Covering a molecule with small reduced density matrices: four C–H σ bonds of the molecule CCC#CN

The molecule C₄H₇N (SMILES CCC#CN, with its heavy atoms numbered from the left). Bond lengths in Å: C1–H6, C1–H7 1.09; C2–H9, C2–H10 1.10. We keep 8 electrons in 8 localized RHF/6-31G orbitals, and freeze the other 30. Filled in the mean field: 1 = σ(C2–H9), 2 = σ(C2–H10), 3 = σ(C1–H6), 4 = σ(C1–H7). Empty: 5 = σ*(C2–H9), 6 = σ*(C2–H10), 7 = σ*(C1–H6), 8 = σ*(C1–H7).

H = Σ h_pq E_pq + ½ Σ (pq|rs)(E_pq E_rs − δ_qr E_ps), where E_pq = a_p†a_q + b_p†b_q, and a and b annihilate up and down electrons. Our bounds are for this finite model, defined by these rounded integrals, with h_pq = h_qp, (pq|rs) = (qp|rs) = (rs|pq) and all others zero. Repulsion integrals under 12 were replaced by their mean field. All energies are in millihartree.
h11 = −3052, h22 = −3052, h33 = −3042, h44 = −3042, h55 = −2200, h66 = −2200, h77 = −2187, h88 = −2187, h12 = −139, h13 = 38, h14 = −20, h15 = −289, h16 = −53, h17 = 7, h23 = −20, h24 = 38, h25 = −53, h26 = −289, h28 = 7, h34 = −145, h35 = 8, h37 = −287, h38 = −55, h46 = 8, h47 = −55, h48 = −287, h56 = −10, h57 = 27, h58 = −38, h67 = −38, h68 = 27, h78 = −11
(11|11) = 677, (11|22) = 410, (11|33) = 218, (11|44) = 240, (11|55) = 631, (11|66) = 417, (11|77) = 224, (11|88) = 237, (22|22) = 677, (22|33) = 240, (22|44) = 218, (22|55) = 417, (22|66) = 631, (22|77) = 237, (22|88) = 224, (33|33) = 681, (33|44) = 408, (33|55) = 223, (33|66) = 237, (33|77) = 632, (33|88) = 416, (44|44) = 681, (44|55) = 237, (44|66) = 223, (44|77) = 416, (44|88) = 632, (55|55) = 635, (55|66) = 426, (55|77) = 226, (55|88) = 235, (66|66) = 635, (66|77) = 235, (66|88) = 226, (77|77) = 634, (77|88) = 424, (88|88) = 634
(12|12) = 19, (15|15) = 158, (16|16) = 21, (25|25) = 21, (26|26) = 158, (34|34) = 18, (37|37) = 158, (38|38) = 21, (47|47) = 21, (48|48) = 158, (56|56) = 21, (78|78) = 21
(11|12) = 21, (11|17) = 25, (11|25) = 26, (11|26) = 97, (11|35) = −16, (11|37) = 34, (11|48) = 23, (22|12) = 21, (22|15) = 97, (22|16) = 26, (22|28) = 25, (22|37) = 23, (22|46) = −16, (22|48) = 34, (33|15) = 33, (33|17) = −16, (33|26) = 23, (33|34) = 21, (33|35) = 24, (33|47) = 28, (33|48) = 95, (44|15) = 23, (44|26) = 33, (44|28) = −16, (44|34) = 21, (44|37) = 95, (44|38) = 28, (44|46) = 24, (55|12) = 14, (55|17) = 23, (55|25) = 20, (55|26) = 103, (55|35) = −16, (55|37) = 32, (55|48) = 25, (66|12) = 14, (66|15) = 103, (66|16) = 20, (66|28) = 23, (66|37) = 25, (66|46) = −16, (66|48) = 32, (77|15) = 32, (77|17) = −16, (77|26) = 25, (77|34) = 14, (77|35) = 21, (77|37) = −13, (77|47) = 20, (77|48) = 101, (88|15) = 25, (88|26) = 32, (88|28) = −16, (88|34) = 14, (88|37) = 101, (88|38) = 20, (88|46) = 21, (88|48) = −13
(12|16) = 17, (12|25) = 17, (12|56) = 16, (15|26) = 43, (16|25) = 16, (16|56) = 18, (25|56) = 18, (34|38) = 17, (34|47) = 17, (34|78) = 16, (37|48) = 41, (38|47) = 15, (38|78) = 18, (47|78) = 18

We want to raise a lower bound on the energy E of the lowest singlet by treating small clusters of orbitals exactly. Which clusters should they be, and how much does it matter that they agree where they overlap? The variational 2-RDM (two-electron reduced density matrix) lower bound, or bootstrap, is a semidefinite program. Its unknowns are the one- and two-body moments (expectation values), and it minimizes ⟨H⟩ under conditions that the true state meets. The moments that it finds, the minimizer, need not be those of any state. They can be taken real, and averaged over spin rotations. We start with the sum rules ⟨N⟩ = 8, ⟨E_pq N⟩ = 8⟨E_pq⟩ and ⟨S²⟩ = 0, and with ⟨O†O⟩ ≥ 0 for every O that removes two electrons (the P condition), adds two (Q) or moves one (G). At each step we try several further conditions, and keep the cheapest that gains at least nine tenths as much as the best.

For orbital 1, say, α1 = a1†a1, β1 = b1†b1, α1′ = 1 − α1, n1 = E11, m1 = 2 − n1, S1 is its spin, and z1, s1 and d1 project on zero, single and double occupation. A configuration lists the number of electrons in each orbital. The upper bound comes from a trial state, here the lowest singlet eigenvector, at −14862.031. Its main configurations, with their weights rounded down, are 22220000 96.3%, 02222000 0.81%, 20220200 0.81%, 22020020 0.81%, 22200002 0.81%, 11221100 0.13%. Numbers are computed in floating point unless they are called proved. Proved bounds are rounded outwards. Unproved energies and gains can be off by 1 in their last digit, as we round them so that they add up. Working uses the printed numbers, an expectation value given without working uses the unrounded moments, and a 0 may be a small number rounded.

Step 1. P, Q and G give −14864.739, which leaves a gap of 2.708. We show a few of the moments, rounded, in units of 10⁻⁵. We mostly pick ones that differ a lot from the trial state's, or that a test below depends on.
moment | meaning | trial state | minimizer
d5 | σ*(C2–H9) doubly occupied | 855 | 939
z3 | σ(C1–H6) empty | 847 | 933
m1n7 | holes in σ(C2–H9) times electrons in σ*(C1–H6) | 36 | 2704
m2n8 | holes in σ(C2–H10) times electrons in σ*(C1–H7) | 36 | 2704
S2·S5 | spin correlation of σ(C2–H10) and σ*(C2–H9) | 31 | 36
E43² | a pair from σ(C1–H6) to σ(C1–H7) | 305 | 520
E51² | a pair from σ(C2–H9) to σ*(C2–H9) | −18256 | −19005
Against the trial state, the minimizer changes the terms of H that move no electrons by +3.15. Among the others, it saves most on moving a pair from σ(C2–H9) to σ*(C2–H9) (−1.18), then a pair from σ(C2–H10) to σ*(C2–H10) (−1.18), then a pair from σ(C1–H6) to σ*(C1–H6) (−1.14).
With K = n5 + n6 + n7 + n8 electrons excited, ⟨K(K − 1)⟩/⟨K⟩ would be 1 for double excitations alone. It is 1.06 in the trial state and 2.84 in the minimizer, whose excitations come in larger bunches.

Erdahl's T1 condition is ⟨O†O + OO†⟩ ≥ 0 for any sum O of products of three annihilators. The three-body terms cancel. T2 is like T1, but for products of a creator followed by two annihilators. The negative eigenvalues of the whole T1 matrix, over spin orbitals, add up to −25029 in those units, with most weight on products of the orbitals 117 (3%), 228 (3%), 355 (3%) and 466 (3%). Those of T2 add up to −126841, led by 1†35 (3%), 2†46 (3%), 5†17 (3%) and 6†28 (3%).

To find the numbered tests, we scan thousands of simple inequalities at the minimizer, and pick a few that it breaks, favouring short ones with a large estimated gain.

(1) The spin of σ(C2–H10) can couple to σ*(C2–H9) only while that holds one electron, and S2·S5 is −¾ in a singlet and ¼ in a triplet. So S2·S5 ≤ ¼ s5.
⟨¼ s5 − S2·S5⟩ = ¼(69) − 36 = −18.75, which is impossible. The trial state gives 3.9.

(2) This tests the amplitude for moving two electrons from σ(C1–H7) and σ*(C1–H6) to σ(C1–H6) and σ*(C1–H7) with the T2 operators u = b3†a3a7, v = b3†a4a8 and w = b4†a3a8, writing (u,v) for ⟨u†v + vu†⟩.
(u,u) = ⟨α3β3′α7 + α3′β3α7′⟩ = ⟨½ m3 − z3 + ⅔ S3·S7⟩ = ½(1928) − 933 + ⅔(−36) = 7
(v,v) = ⟨β3′α4α8 + β3α4′α8′⟩ = ⟨½ m4 − ¼ m3m4 + ¼ m3n8 − ¼ m4n8 + ⅓ S3·S4 + ⅓ S3·S8 + ⅓ S4·S8⟩ = ½(1928) − ¼(409) + ¼(417) − ¼(3774) + ⅓(−41) + ⅓(33) + ⅓(−36) ≈ 7.8
(w,w) = ⟨α3β4′α8 + α3′β4α8′⟩ = ⟨½ m3 − ¼ m3m4 − ¼ m3n8 + ¼ m4n8 + ⅓ S3·S4 + ⅓ S3·S8 + ⅓ S4·S8⟩ = ½(1928) − ¼(409) − ¼(417) + ¼(3774) + ⅓(−41) + ⅓(33) + ⅓(−36) ≈ 1686
(u,v) = ⟨a4†a8†a7a3⟩ = ⟨⅙ E43E87 − ⅙ E83E47⟩ = ⅙(−70) − ⅙(−33) ≈ −6.2
(u,w) = ⟨−a8†b3†b4a7⟩ = ⟨−⅓ E34E87 − ⅙ E84E37⟩ = −⅓(−1338) − ⅙(1021) ≈ 276
(v,w) = ⟨−a4†b4†b3a3⟩ = ⟨−½ E43²⟩ = −½(520) = −260
For O = 4u − 3v − w, (O,O) = 16(7) + 9(7.8) + 1686 − 24(−6.2) − 8(276) + 6(−260) = −1751, which is impossible. The trial state gives 190.

We can ask that a few orbitals have a positive reduced density matrix, with only the electron numbers and spins that the other orbitals can complete. Its higher moments are new unknowns, shared with any other condition on those orbitals.
A condition's cost is its number of Lagrange multipliers: one for an equation or inequality, and r(r + 1)/2 for each spin block with r rows, which makes 6304 for P, Q and G. Its least eigenvalue is that of its matrix at the current minimizer, in the moments' units, with a row for each distinct product of operators. Its gain is the rise in the bound when we add it and solve again. A density matrix has a row for each allowed state. Higher moments are chosen to make the least eigenvalue as large as possible, even where kept conditions share them.
We rank the small sets of orbitals by an estimate of their gain, and try the leading ones and a few others. Once we have kept two sets of four orbitals, we rank only sets of three, and try a set of four only if a test points to it or it was a runner-up in the last step.
condition | cost | least eigenvalue | gain
density matrix of {2,5} | 15 | −9.8 | 0.014
density matrix of {2,3,6} | 105 | −3.2 | 0.001
density matrix of {3,4,7} | 105 | −4.3 | 0.385
density matrix of {3,7,8} | 105 | −3.9 | 0.327
density matrix of {4,7,8} | 105 | −3.9 | 0.327
density matrix of {1,2,5,6} | 945 | −3.4 | 1.032
density matrix of {3,4,7,8} | 945 | −3.5 | 1.045
We keep the density matrix of {3,4,7,8}, and the gap falls to 1.663.

T2′ extends T2 by letting each of its two squares add its own single annihilators, on any of the same orbitals, to O. Braces limit O to some orbitals. Doublet or quartet limits O to that spin. An independent density matrix keeps its higher moments to itself, which matters only if it has two or more orbitals in common with another. Occupation probabilities are only the diagonal of a density matrix: each pattern of up and down electrons on the orbitals gets a nonnegative probability. Three-positivity is ⟨O†O⟩ ≥ 0 for every O with terms of degree one and three, with the three-body moments as new unknowns.
How much of that density matrix was needed? Each of these follows from it, and is tried in its place.
condition | cost | least eigenvalue | gain | part of its gain
occupation probabilities of {3,4,7,8} | 136 | 0.02 | 0.000 | 0%
T1 on {3,4,7,8} | 220 | −115 | 0.977 | 93%
quartet T2 on {3,4,7,8} | 300 | −108 | 0.933 | 89%
density matrices of {3,4,7}, {3,4,8}, {3,7,8} and {4,7,8} | 420 | −4.9 | 0.714 | 68%
independent density matrices of {3,4,7}, {3,4,8}, {3,7,8} and {4,7,8} | 420 | – | 0.659 | 63%
T2′ on {3,4,7,8} | 2928 | −239 | 1.038 | 99%
T1 on {3,4,7,8} plus T2′ on {3,4,7,8} | 3148 | – | 1.038 | 99%
three-positivity on {3,4,7,8} | 5732 | −182 | 1.045 | 100%

Step 2. The unit is now 10⁻⁴.
moment | meaning | trial state | minimizer
d6 | σ*(C2–H10) doubly occupied | 85 | 94
z1 | σ(C2–H9) empty | 85 | 94
m1m3 | holes in σ(C2–H9) times holes in σ(C1–H6) | 4 | 205
m2m4 | holes in σ(C2–H10) times holes in σ(C1–H7) | 4 | 205
E51² | a pair from σ(C2–H9) to σ*(C2–H9) | −1826 | −1898
⟨K(K − 1)⟩/⟨K⟩ is 2.38, against 1.06 in the trial state.

(3) This tests the amplitude for moving two electrons from σ(C2–H10) and σ*(C2–H9) to σ(C2–H9) and σ*(C2–H10) with the T2 operators u = b6†a2a6, v = b6†a1a5 and w = b5†a1a6.
(u,u) = ⟨α2α6β6′ + α2′α6′β6⟩ = ⟨½ n6 − d6 + ⅔ S2·S6⟩ = ½(195) − 94 + ⅔(−4) ≈ 0.8
(v,v) = ⟨α1α5β6′ + α1′α5′β6⟩ = ⟨½ n5 − ¼ m1n5 + ¼ m1n6 − ¼ n5n6 + ⅓ S1·S5 + ⅓ S1·S6 + ⅓ S5·S6⟩ = ½(195) − ¼(380) + ¼(43) − ¼(41) + ⅓(−4) + ⅓(4) + ⅓(−4) ≈ 1.7
(w,w) = ⟨α1β5′α6 + α1′β5α6′⟩ = ⟨½ n6 + ¼ m1n5 − ¼ m1n6 − ¼ n5n6 + ⅓ S1·S5 + ⅓ S1·S6 + ⅓ S5·S6⟩ = ½(195) + ¼(380) − ¼(43) − ¼(41) + ⅓(−4) + ⅓(4) + ⅓(−4) ≈ 170
(u,v) = ⟨a2†a6†a5a1⟩ = ⟨⅙ E21E65 − ⅙ E61E25⟩ = ⅙(−8) − ⅙(−4) ≈ −0.7
(u,w) = ⟨−a1†b6†b5a2⟩ = ⟨−⅓ E12E65 − ⅙ E62E15⟩ = −⅓(−137) − ⅙(107) ≈ 27.8
(v,w) = ⟨−a6†b6†b5a5⟩ = ⟨−½ E65²⟩ = −½(51) = −25.5
For O = 3u − 2v − w, (O,O) = 9(0.8) + 4(1.7) + 170 − 12(−0.7) − 6(27.8) + 4(−25.5) ≈ −76, which is impossible. The trial state gives 28.1.

(4) W = S1·S2 − 3 S1·S6 vanishes unless σ(C2–H9) has an unpaired electron. If only orbital 2 has one too, W ≥ −¾, and if only 6 has, W ≥ −¾. If both have, W is −½ in the quartet and ½ ± ½√13 in the doublets. So, rounding down, W ≥ −(11/8) s1.
⟨(11/8) s1 + S1·S2 − 3 S1·S6⟩ = −5, which is impossible. The trial state gives 2.1.

condition | cost | least eigenvalue | gain if independent | gain
density matrix of {1,2,5} | 105 | −0.39 | – | 0.326
density matrix of {1,2,6} | 105 | −0.39 | – | 0.326
density matrix of {1,3,4} | 105 | −0.83 | 0.005 | 0.017
density matrix of {2,5,6} | 105 | −0.36 | – | 0.275
density matrix of {1,2,3,5} | 945 | −1.1 | – | 0.558
density matrix of {1,2,5,6} | 945 | −0.33 | – | 0.969
We keep the density matrix of {1,2,5,6}, and the gap falls to 0.694.

Step 3. The unit is now 10⁻⁵.
moment | meaning | trial state | minimizer
d8 | σ*(C1–H7) doubly occupied | 852 | 868
m1m3 | holes in σ(C2–H9) times holes in σ(C1–H6) | 36 | 1762
m2m4 | holes in σ(C2–H10) times holes in σ(C1–H7) | 36 | 1762
S2·S8 | spin correlation of σ(C2–H10) and σ*(C1–H7) | 0 | −88
E51² | a pair from σ(C2–H9) to σ*(C2–H9) | −18256 | −18404
⟨K(K − 1)⟩/⟨K⟩ is 2.27, against 1.06 in the trial state.

The negative eigenvalues of T1 add up to −12106, led by 357 (4%), 468 (4%), 157 (4%) and 268 (4%). Those of T2 add up to −60165, led by 5†15 (2%), 6†26 (2%), 7†37 (2%) and 8†48 (2%).

(5) The spin of σ*(C1–H7) can't pair fully with σ(C2–H10), σ(C1–H7) and σ*(C1–H6) at once. They have spin j ≤ 3/2, and its product with a spin ½ is at least −(j + 1)/2. So S8·(S2 + S4 + S7) ≥ −(5/4) s8.
⟨(5/4) s8 + S2·S8 + S4·S8 + S7·S8⟩ = (5/4)(144) + (−88) + (−46) + (−86) = −40, which is impossible. The trial state gives 37.

condition | cost | least eigenvalue | gain if independent | gain
density matrix of {2,4,6} | 105 | −23 | 0.079 | 0.099
density matrix of {2,4,8} | 105 | −24 | 0.081 | 0.101
density matrix of {3,5,7} | 105 | −21 | 0.069 | 0.082
density matrix of {4,6,8} | 105 | −21 | 0.069 | 0.082
density matrix of {2,4,7,8} | 945 | −7.0 | 0.120 | 0.130
We keep the density matrix of {2,4,7,8}, and the gap falls to 0.564.

Step 4. The unit is now 10⁻⁴.
moment | meaning | trial state | minimizer
d5 | σ*(C2–H9) doubly occupied | 85 | 87
m1m3 | holes in σ(C2–H9) times holes in σ(C1–H6) | 4 | 168
m3n5 | holes in σ(C1–H6) times electrons in σ*(C2–H9) | 4 | 159
S4·S5 | spin correlation of σ(C1–H7) and σ*(C2–H9) | 0 | 8
E73² | a pair from σ(C1–H6) to σ*(C1–H6) | −1822 | −1836
Against the trial state, the minimizer changes the terms of H that move no electrons by +1.33. Among the others, it saves most on moving a pair from σ(C1–H6) to σ*(C1–H6) (−0.22), then a pair from σ(C2–H9) to σ*(C2–H9) (−0.22), then two electrons from σ(C1–H6) and σ(C1–H7) to σ*(C1–H6) and σ*(C1–H7) (−0.21).
⟨K(K − 1)⟩/⟨K⟩ is 1.79, against 1.06 in the trial state.

(6) The spin of σ(C1–H7) can couple to σ*(C2–H9) only while that holds one electron. So S4·S5 ≤ ¼ s5.
⟨¼ s5 − S4·S5⟩ = ¼(15) − 8 = −4.25, which is impossible. The trial state gives 3.5.

condition | cost | least eigenvalue | gain if independent | gain
density matrix of {4,5} | 15 | −2.1 | – | 0.003
density matrix of {1,2,7} | 105 | −0.02 | 0.000 | 0.005
density matrix of {1,3,5} | 105 | −2.1 | 0.081 | 0.102
density matrix of {1,4,5} | 105 | −0.66 | 0.011 | 0.016
density matrix of {2,4,6} | 105 | −0.12 | 0.005 | 0.030
density matrix of {4,5,8} | 105 | −0.80 | 0.016 | 0.026
density matrix of {4,6,8} | 105 | −0.30 | 0.016 | 0.030
We keep the density matrix of {1,3,5}, and the gap falls to 0.462.

Step 5.
moment | meaning | trial state | minimizer
m1m4 | holes in σ(C2–H9) times holes in σ(C1–H7) | 3 | 42
m4n5 | holes in σ(C1–H7) times electrons in σ*(C2–H9) | 4 | 42
n6n7 | electrons in σ*(C2–H10) times electrons in σ*(C1–H6) | 4 | 38
E64m3 | an electron from σ(C1–H7) to σ*(C2–H10), times holes in σ(C1–H6) | 0 | −10
E51E62 | electrons from σ(C2–H9) to σ*(C2–H9) and from σ(C2–H10) to σ*(C2–H10) | −583 | −603
⟨K(K − 1)⟩/⟨K⟩ is 1.41, against 1.06 in the trial state.

The negative eigenvalues of T1 add up to −488, led by 126 (5%), 156 (5%), 347 (5%) and 348 (5%). Those of T2 add up to −1954, led by 1†26 (2%), 6†15 (2%), 4†37 (2%) and 7†48 (2%).

(7) This tests the amplitude for moving an electron from σ(C1–H7) to σ*(C2–H10) with the T2 operators u = b4†a3a7, v = b6†a3a7 and w = b3†a4a7.
(u,u) = ⟨α3β4′α7 + α3′β4α7′⟩ = ⟨½ m3 − ¼ m3m4 − ¼ m3n7 + ¼ m4n7 + ⅓ S3·S4 + ⅓ S3·S7 + ⅓ S4·S7⟩ = ½(186) − ¼(20) − ¼(353) + ¼(23) + ⅓(−9) + ⅓(−5) + ⅓(3) ≈ 1.8
(v,v) = ⟨α3β6′α7 + α3′β6α7′⟩ = ⟨½ n7 + ¼ m3n6 − ¼ m3n7 − ¼ n6n7 + ⅓ S3·S6 + ⅓ S3·S7 + ⅓ S6·S7⟩ = ½(186) + ¼(36) − ¼(353) − ¼(38) + ⅓(4) + ⅓(−5) + ⅓(−1) ≈ 3.6
(w,w) = ⟨β3′α4α7 + β3α4′α7′⟩ = ⟨½ m4 − ¼ m3m4 + ¼ m3n7 − ¼ m4n7 + ⅓ S3·S4 + ⅓ S3·S7 + ⅓ S4·S7⟩ = ½(187) − ¼(20) + ¼(353) − ¼(23) + ⅓(−9) + ⅓(−5) + ⅓(3) ≈ 167
(u,v) = ⟨b6†b4α3′ − b6†b4α7⟩ = ⟨⅓ E64m3 − ⅓ E64n7 − ⅙ E63E34 − ⅙ E74E67⟩ = ⅓(−10) − ⅓(2) − ⅙(−3) − ⅙(3) = −4
(u,w) = ⟨−a4†b4†b3a3⟩ = ⟨−½ E43²⟩ = −½(33) = −16.5
(v,w) = ⟨−a4†b6†b3a3⟩ = ⟨−½ E43E63⟩ = −½(1) = −0.5
For O = 8u + 5v + w, (O,O) = 64(1.8) + 25(3.6) + 167 + 80(−4) + 16(−16.5) + 10(−0.5) ≈ −217, which is impossible. The trial state gives 88.

condition | cost | least eigenvalue | gain if independent | gain
density matrix of {2,4,6} | 105 | −0.11 | 0.003 | 0.029
density matrix of {2,5,8} | 105 | −0.35 | 0.008 | 0.019
density matrix of {4,5,8} | 105 | −0.58 | 0.009 | 0.020
density matrix of {4,6,8} | 105 | −0.37 | 0.018 | 0.032
density matrix of {5,6,8} | 105 | −0.39 | 0.009 | 0.033
density matrix of {5,7,8} | 105 | −0.48 | 0.011 | 0.034
density matrix of {3,4,6,7} | 945 | −0.12 | 0.059 | 0.065
We keep the density matrix of {3,4,6,7}, and the gap falls to 0.397.

These five additions cost 3885. Leaving out each addition in turn would lose 0.334, 1.013, 0.124, 0.091 and 0.065. For comparison, P, Q and G would leave 0.305 with all of T1 at a cost of 15792, or 0.009 with all of T2′ at a cost of 164856.

For the conditions that we kept, the Lagrange multipliers write H as a constant plus terms with nonnegative expectation values (a sum-of-squares certificate, too long to print). Rounding them and the trial state, checking in exact arithmetic and rounding the result outwards proves −14862.430 ≤ E ≤ −14862.031.
Evaluating the certificate in the trial state shows where the remaining gap is, rounded so as to add up: 0.048 in P, 0.025 in Q, 0.203 in G, 0.010 in the density matrix of {3,4,7,8}, 0.019 in the density matrix of {1,2,5,6}, 0.031 in the density matrix of {2,4,7,8}, 0.049 in the density matrix of {1,3,5} and 0.012 in the density matrix of {3,4,6,7}.